Combining N-representability conditions on a budget: 7 electrons in 9 orbitals of the radical [Li][CH]O

The radical CH₂LiO (SMILES [Li][CH]O). Bond lengths in Å: Li–C 1.89; C–O 1.41. We keep 7 electrons in 9 localized ROHF/cc-pVDZ orbitals of the doublet, and freeze the other 12. Filled in the mean field: 1 = σ(C–O), 2 = p(O), 3 = σ(Li–C). Half filled: 4 = π(Li–C). Empty: 5 = sp(Li), 6 = p(Li), 7 = π*(Li–C), 8 = σ*(Li–C), 9 = σ*(C–O).

H = Σ h_pq E_pq + ½ Σ (pq|rs)(E_pq E_rs − δ_qr E_ps), where E_pq = a_p†a_q + b_p†b_q, and a and b annihilate up and down electrons. Our bounds are for this finite model, defined by these rounded integrals, with h_pq = h_qp, (pq|rs) = (qp|rs) = (rs|pq) and all others zero. Repulsion integrals under 12 were replaced by their mean field. All energies are in millihartree.
h11 = −4083, h22 = −3286, h33 = −2794, h44 = −2521, h55 = −1006, h66 = −1156, h77 = −1361, h88 = −1571, h99 = −2917, h12 = −2, h13 = −129, h14 = −1, h15 = −12, h16 = −44, h18 = −44, h19 = 164, h23 = 22, h24 = 92, h27 = 52, h34 = −1, h35 = 98, h37 = 6, h38 = 404, h39 = −181, h45 = 3, h46 = −2, h47 = 464, h48 = 2, h49 = −1, h57 = 15, h58 = −79, h59 = 12, h68 = 13, h69 = 44, h78 = 58, h79 = 14, h89 = 32
(11|11) = 830, (11|22) = 634, (11|33) = 383, (11|44) = 412, (11|55) = 133, (11|66) = 163, (11|77) = 208, (11|88) = 256, (11|99) = 692, (22|22) = 696, (22|33) = 294, (22|44) = 346, (22|55) = 123, (22|66) = 148, (22|77) = 179, (22|88) = 220, (22|99) = 538, (33|33) = 593, (33|44) = 443, (33|55) = 180, (33|66) = 214, (33|77) = 252, (33|88) = 336, (33|99) = 453, (44|44) = 438, (44|55) = 159, (44|66) = 189, (44|77) = 239, (44|88) = 284, (44|99) = 447, (55|55) = 267, (55|66) = 203, (55|77) = 195, (55|88) = 171, (55|99) = 143, (66|66) = 214, (66|77) = 190, (66|88) = 193, (66|99) = 175, (77|77) = 220, (77|88) = 207, (77|99) = 226, (88|88) = 245, (88|99) = 285, (99|99) = 667
(12|12) = 61, (13|13) = 12, (19|19) = 174, (24|24) = 53, (29|29) = 24, (34|34) = 62, (38|38) = 62, (39|39) = 39, (47|47) = 48, (48|48) = 16, (49|49) = 25, (56|56) = 27, (57|57) = 23, (68|68) = 26, (78|78) = 24
(11|13) = 14, (11|15) = 12, (11|16) = 20, (11|18) = 15, (11|19) = −104, (11|24) = −52, (11|35) = −16, (11|38) = −69, (11|39) = 59, (11|47) = −95, (11|78) = −12, (22|16) = 12, (22|18) = 15, (22|19) = −146, (22|24) = −110, (22|27) = 15, (22|35) = −12, (22|38) = −37, (22|39) = 43, (22|47) = −66, (22|78) = −12, (33|19) = 87, (33|24) = 52, (33|27) = −26, (33|35) = −25, (33|38) = −116, (33|47) = −86, (33|58) = 19, (44|19) = 54, (44|24) = 36, (44|27) = −23, (44|35) = −17, (44|37) = −13, (44|38) = −76, (44|47) = −90, (44|78) = −12, (55|47) = 14, (66|19) = 15, (66|58) = 13, (77|19) = 27, (77|24) = 19, (77|38) = −14, (88|19) = 36, (88|24) = 22, (88|38) = −38, (88|47) = −30, (88|58) = 13, (99|13) = 14, (99|16) = 16, (99|19) = −17, (99|24) = −16, (99|27) = −16, (99|35) = −19, (99|38) = −97, (99|39) = 37, (99|47) = −109
(12|29) = −23, (12|34) = 15, (12|49) = 23, (13|19) = 16, (13|39) = 18, (14|29) = 12, (19|24) = 73, (19|27) = −22, (19|38) = −32, (19|47) = −24, (23|34) = 16, (24|27) = −15, (24|38) = −15, (24|47) = −12, (34|37) = −15, (34|47) = −12, (34|49) = 14, (34|78) = 23, (38|47) = 38, (39|89) = −14, (49|79) = −12, (56|68) = 16, (57|78) = 13

What is the best lower bound on the energy E of the lowest doublet that we can find, if the conditions that we add to P, Q and G may cost 8000 in all? The variational 2-RDM (two-electron reduced density matrix) lower bound, or bootstrap, is a semidefinite program. Its unknowns are the one- and two-body moments (expectation values), and it minimizes ⟨H⟩ under conditions that the true state meets. The moments that it finds, the minimizer, need not be those of any state. They can be taken real, and averaged over spin rotations. For an open shell, averaging over rotations makes the program smaller but the bound weaker. We start with the sum rules ⟨N⟩ = 7, ⟨E_pq N⟩ = 7⟨E_pq⟩ and ⟨S²⟩ = ¾, and with ⟨O†O⟩ ≥ 0 for every O that removes two electrons (the P condition), adds two (Q) or moves one (G).

For orbital 1, say, α1 = a1†a1, β1 = b1†b1, α1′ = 1 − α1, n1 = E11, m1 = 2 − n1, q1 = n1 − 1, S1 is its spin, and z1, s1 and d1 project on zero, single and double occupation. A configuration lists the number of electrons in each orbital. The upper bound comes from a trial state, here the lowest doublet eigenvector, at −13379.040. Its main configurations, with their weights rounded down, are 222100000 94.5%, 222000100 0.92%, 222010000 0.90%, 221000110 0.72%, 022100002 0.57%, 112200001 0.36%. Numbers are computed in floating point unless they are called proved. Proved bounds are rounded outwards. Unproved energies and gains can be off by 1 in their last digit, as we round them so that they add up. Working uses the printed numbers, an expectation value given without working uses the unrounded moments, and a 0 may be a small number rounded.

P, Q and G give −13386.485, which leaves a gap of 7.445. We show a few of the moments, rounded, in units of 10⁻⁴. We mostly pick ones that differ a lot from the trial state's, or that a test below depends on.
moment | meaning | trial state | minimizer
d9 | σ*(C–O) doubly occupied | 69 | 98
n5 | electrons in sp(Li) | 107 | 272
q4 | excess electrons in π(Li–C) | −209 | −394
m2n7 | holes in p(O) times electrons in π*(Li–C) | 34 | 151
S1·S9 | spin correlation of σ(C–O) and σ*(C–O) | −45 | −49
S2·S9 | spin correlation of p(O) and σ*(C–O) | 6 | 25
E41E92 | electrons from σ(C–O) to π(Li–C) and from p(O) to σ*(C–O) | 304 | −7
Against the trial state, the minimizer changes the terms of H that move no electrons by +16.91. Among the others, it saves most on moving two electrons from σ(C–O) and p(O) to π(Li–C) and σ*(C–O) (−3.31), then an electron from σ(Li–C) to σ*(C–O) (−2.28), then a pair from σ(Li–C) to σ*(C–O) (−2.19).

Erdahl's T1 condition is ⟨O†O + OO†⟩ ≥ 0 for any sum O of products of three annihilators. The three-body terms cancel. T2 is like T1, but for products of a creator followed by two annihilators. The negative eigenvalues of the whole T1 matrix, over spin orbitals, add up to −2044 in those units, with most weight on products of the orbitals 149 (7%), 247 (6%), 139 (5%) and 348 (5%). Those of T2 add up to −8871, led by 3†34 (3%), 9†49 (2%), 9†19 (2%) and 3†19 (2%).

To find the numbered tests, we scan thousands of simple inequalities at the minimizer, and pick a few that it breaks, favouring short ones with a large estimated gain.

(1) The spin of σ(C–O) can couple to σ*(C–O) only while that holds one electron, and S1·S9 is −¾ in a singlet and ¼ in a triplet. So S1·S9 ≥ −¾ s9.
⟨¾ s9 + S1·S9⟩ = ¾(54) + (−49) = −8.5, which is impossible. The trial state gives 8.

(2) W = S1·S9 − S2·S9 vanishes unless σ*(C–O) has an unpaired electron. If only orbital 1 has one too, W ≥ −¾, and if only 2 has, W ≥ −¼. If both have, W is 0 in the quartet and ±½√3 in the doublets. So, rounding down, W ≥ −⅞ s9.
⟨⅞ s9 + S1·S9 − S2·S9⟩ = ⅞(54) + (−49) − 25 = −26.75, which is impossible. The trial state gives 10.7.

(3) An odd number of electrons in p(O), π(Li–C) and π*(Li–C) leaves a net spin. With Y = m2 − q4 − n7 and T = S2 + S4 + S7, Y + 2Tz is odd, so its square is at least 1, and averaging over rotations gives 3Y² + 4T² ≥ 3.
⟨Y²⟩ = ⟨1 + m2 + n7 + 2 z2 − s4 + 2 d7 − 2 m2q4 − 2 m2n7 + 2 q4n7⟩ = 10000 + 210 + 360 + 2(34) − 9436 + 2(23) − 2(102) − 2(151) + 2(−223) = 296
⟨T²⟩ = ⟨¾ s2 + ¾ s4 + ¾ s7 + 2 S2·S4 + 2 S2·S7 + 2 S4·S7⟩ = ¾(142) + ¾(9436) + ¾(315) + 2(−46) + 2(−15) + 2(−63) ≈ 7172
⟨3Y² + 4T² − 3⟩ = 3(296) + 4(7172) − 30000 = −424, which is impossible. The trial state gives 152.

(4) The spin of σ*(C–O) can't pair fully with σ(C–O) and π(Li–C) at once. They have spin j ≤ 1, and its product with a spin ½ is at least −(j + 1)/2. So S9·(S1 + S4) ≥ −s9.
⟨s9 + S1·S9 + S4·S9⟩ = 54 + (−49) + (−38) = −33, which is impossible. The trial state gives 20.7.

T2′ extends T2 by letting each of its two squares add its own single annihilators, on any of the same orbitals, to O. Braces limit O to some orbitals. Three sets in braces give the orbitals for each of O's three factors. Doublet or quartet limits O to that spin. We can ask that a few orbitals have a positive reduced density matrix, with only the electron numbers and spins that the other orbitals can complete. Its higher moments are new unknowns, shared with any other condition on those orbitals.
A condition's cost is its number of Lagrange multipliers: one for an equation or inequality, and r(r + 1)/2 for each spin block with r rows, which makes 10044 for P, Q and G. Its least eigenvalue is that of its matrix at the current minimizer, in the moments' units, with a row for each distinct product of operators. Its gain is the rise in the bound when we add it and solve again. A density matrix has a row for each allowed state. Higher moments are chosen to make the least eigenvalue as large as possible, even where kept conditions share them.
These are the candidates, each tried on its own. Some come from the tests. The others are of types drawn at random, with any orbitals picked from many choices for a large estimated gain, at this minimizer or at the one with another candidate added.
condition | cost | least eigenvalue | gain
(a) (1) for every choice of orbitals | 72 | – | 0.088
(b) (3) for every choice of orbitals | 84 | – | 0.134
(c) density matrices of {2,3,4}, {2,3,8}, {2,4,9} and {3,4,8} | 420 | −2.7 | 0.500
(d) T2′ on {1,3,9} | 606 | −22 | 0.419
(e) density matrix of {1,2,3,9} | 944 | −0.74 | 1.528
(f) density matrices of {1,3,4,9} and {1,3,5,9} | 1888 | −0.90 | 1.568
(g) density matrices of {1,3,4,9} and {1,3,7,9} | 1888 | −0.91 | 1.593
(h) doublet T2 on {2,3,4,7,8,9}†{2,3,4,8}{2,3,4,8} | 4656 | −46 | 0.703

Do the gains add? We try some pairs.
conditions | cost | sum of their gains | gain together
(a) and (b) | 156 | 0.222 | 0.192
(a) and (e) | 1016 | 1.616 | 1.528
(a) and (f) | 1960 | 1.656 | 1.568
(b) and (d) | 690 | 0.553 | 0.490
(b) and (f) | 1972 | 1.702 | 1.721
(b) and (g) | 1972 | 1.727 | 1.691
(c) and (e) | 1364 | 2.028 | 1.956
(c) and (f) | 2308 | 2.068 | 2.326
(d) and (h) | 5262 | 1.122 | 1.215
(e) and (g) | 2832 | 3.121 | 2.310
(f) and (g) | 3776 | 3.161 | 1.654
(g) and (h) | 6544 | 2.296 | 2.518
Of these pairs, (f) and (g) overlap most, by 1.507. (c) and (f) help each other most, by 0.258.

These are all the combinations that fit the budget and leave no room for another candidate.
conditions | cost | sum of their gains | gain together
(a), (b), (c), (d), (e), (f) and (g) | 5902 | 5.830 | 3.113
(a), (b), (c), (d), (e) and (h) | 6782 | 3.372 | 2.323
(a), (b), (c), (d), (f) and (h) | 7726 | 3.412 | 2.650
(a), (b), (c), (d), (g) and (h) | 7726 | 3.437 | 2.642
(a), (b), (e), (f) and (h) | 7644 | 4.021 | 3.213
(a), (b), (e), (g) and (h) | 7644 | 4.046 | 3.203
(a), (c), (e), (f) and (h) | 7980 | 4.387 | 3.286
(a), (c), (e), (g) and (h) | 7980 | 4.412 | 3.282
(b), (c), (e), (f) and (h) | 7992 | 4.433 | 3.348
(b), (c), (e), (g) and (h) | 7992 | 4.458 | 3.345
We keep (b), (c), (e), (f) and (h). Adding up the separate gains would have chosen (a), (b), (c), (d), (e), (f) and (g), and lost 0.235.

The gap is now 4.097. What is still wrong with the minimizer?
moment | meaning | trial state | minimizer
n5 | electrons in sp(Li) | 107 | 196
q4 | excess electrons in π(Li–C) | −209 | −325
m1n7 | holes in σ(C–O) times electrons in π*(Li–C) | 18 | 114
m1n9 | holes in σ(C–O) times electrons in σ*(C–O) | 306 | 337
E91E42 | electrons from σ(C–O) to σ*(C–O) and from p(O) to π(Li–C) | −902 | −1046
Against the trial state, the minimizer changes the terms of H that move no electrons by +11.61. Among the others, it saves most on moving two electrons from σ(C–O) and p(O) to π(Li–C) and σ*(C–O) (−2.20), then an electron from p(O) to π(Li–C) (−1.68), then an electron from π(Li–C) to π*(Li–C) (−1.50).

The negative eigenvalues of T1 add up to −817, led by 179 (6%), 149 (5%), 247 (5%) and 348 (5%). Those of T2 add up to −3230, led by 3†34 (2%), 3†38 (2%), 4†19 (2%) and 1†19 (2%).

(5) This tests the amplitude for moving an electron from π(Li–C) to π*(Li–C) with the T1 operators u = a1b7a9, v = a1b4a9 and w = a1a4b9, writing (u,v) for ⟨u†v + vu†⟩.
(u,u) = ⟨α1β7α9 + α1′β7′α9′⟩ = ⟨½ m1 − ¼ m1n7 − ¼ m1n9 + ¼ n7n9 − ⅓ S1·S7 + ⅓ S1·S9 − ⅓ S7·S9⟩ = ½(212) − ¼(114) − ¼(337) + ¼(110) − ⅓(21) + ⅓(−55) − ⅓(−5) ≈ −2.9, which is already impossible
(v,v) = ⟨α1β4α9 + α1′β4′α9′⟩ = ⟨¼ m1 + ¼ n9 − ¼ m1q4 − ¼ m1n9 + ¼ q4n9 − ⅓ S1·S4 + ⅓ S1·S9 − ⅓ S4·S9⟩ = ¼(212) + ¼(258) − ¼(−8) − ¼(337) + ¼(−19) − ⅓(−1) + ⅓(−55) − ⅓(−8) ≈ 15.2
(w,w) = ⟨α1α4β9 + α1′α4′β9′⟩ = ⟨¼ m1 + ¼ n9 − ¼ m1q4 − ¼ m1n9 + ¼ q4n9 + ⅓ S1·S4 − ⅓ S1·S9 − ⅓ S4·S9⟩ = ¼(212) + ¼(258) − ¼(−8) − ¼(337) + ¼(−19) + ⅓(−1) − ⅓(−55) − ⅓(−8) ≈ 51
(u,v) = ⟨−b7†b4α1′ + b7†b4α9⟩ = ⟨−⅓ E74m1 + ⅓ E74n9 + ⅙ E71E14 + ⅙ E94E79⟩ = −⅓(12) + ⅓(41) + ⅙(−8) + ⅙(17) ≈ 11.2
(u,w) = ⟨−a9†b7†b9a4⟩ = ⟨−⅙ E74n9 − ⅓ E94E79⟩ = −⅙(41) − ⅓(17) = −12.5
(v,w) = ⟨−a4†b9†b4a9⟩ = ⟨⅔ S4·S9⟩ = ⅔(−8) ≈ −5.3
For O = 6u − 2v + w, (O,O) = 36(−2.9) + 4(15.2) + 51 − 24(11.2) + 12(−12.5) − 4(−5.3) ≈ −390, which is impossible. The trial state gives 137.

Leaving out each addition in turn would lose 0.062, 0.135, 0.698, 1.025 and 0.273. For comparison, P, Q and G would leave 3.347 with all of T1 at a cost of 32490, or 0.299 with all of T2′ at a cost of 332028.

For the member of the multiplet with Sz = S, which S₊ annihilates, instead of the average over rotations, P, Q and G alone would cost 29151 and leave an energy gap of 4.596.

For the conditions that we kept, the Lagrange multipliers write H as a constant plus terms with nonnegative expectation values (a sum-of-squares certificate, too long to print). Rounding them and the trial state, checking in exact arithmetic and rounding the result outwards proves −13383.138 ≤ E ≤ −13379.039.
Evaluating the certificate in the trial state shows where the remaining gap is, rounded so as to add up: 0.361 in P, 0.398 in Q, 1.909 in G, 0.062 in (3) for every choice of orbitals, 0.285 in the density matrices of {2,3,4}, {2,3,8}, {2,4,9} and {3,4,8}, 0.228 in the density matrix of {1,2,3,9}, 0.275 in the density matrices of {1,3,4,9} and {1,3,5,9} and 0.579 in doublet T2 on {2,3,4,7,8,9}†{2,3,4,8}{2,3,4,8}.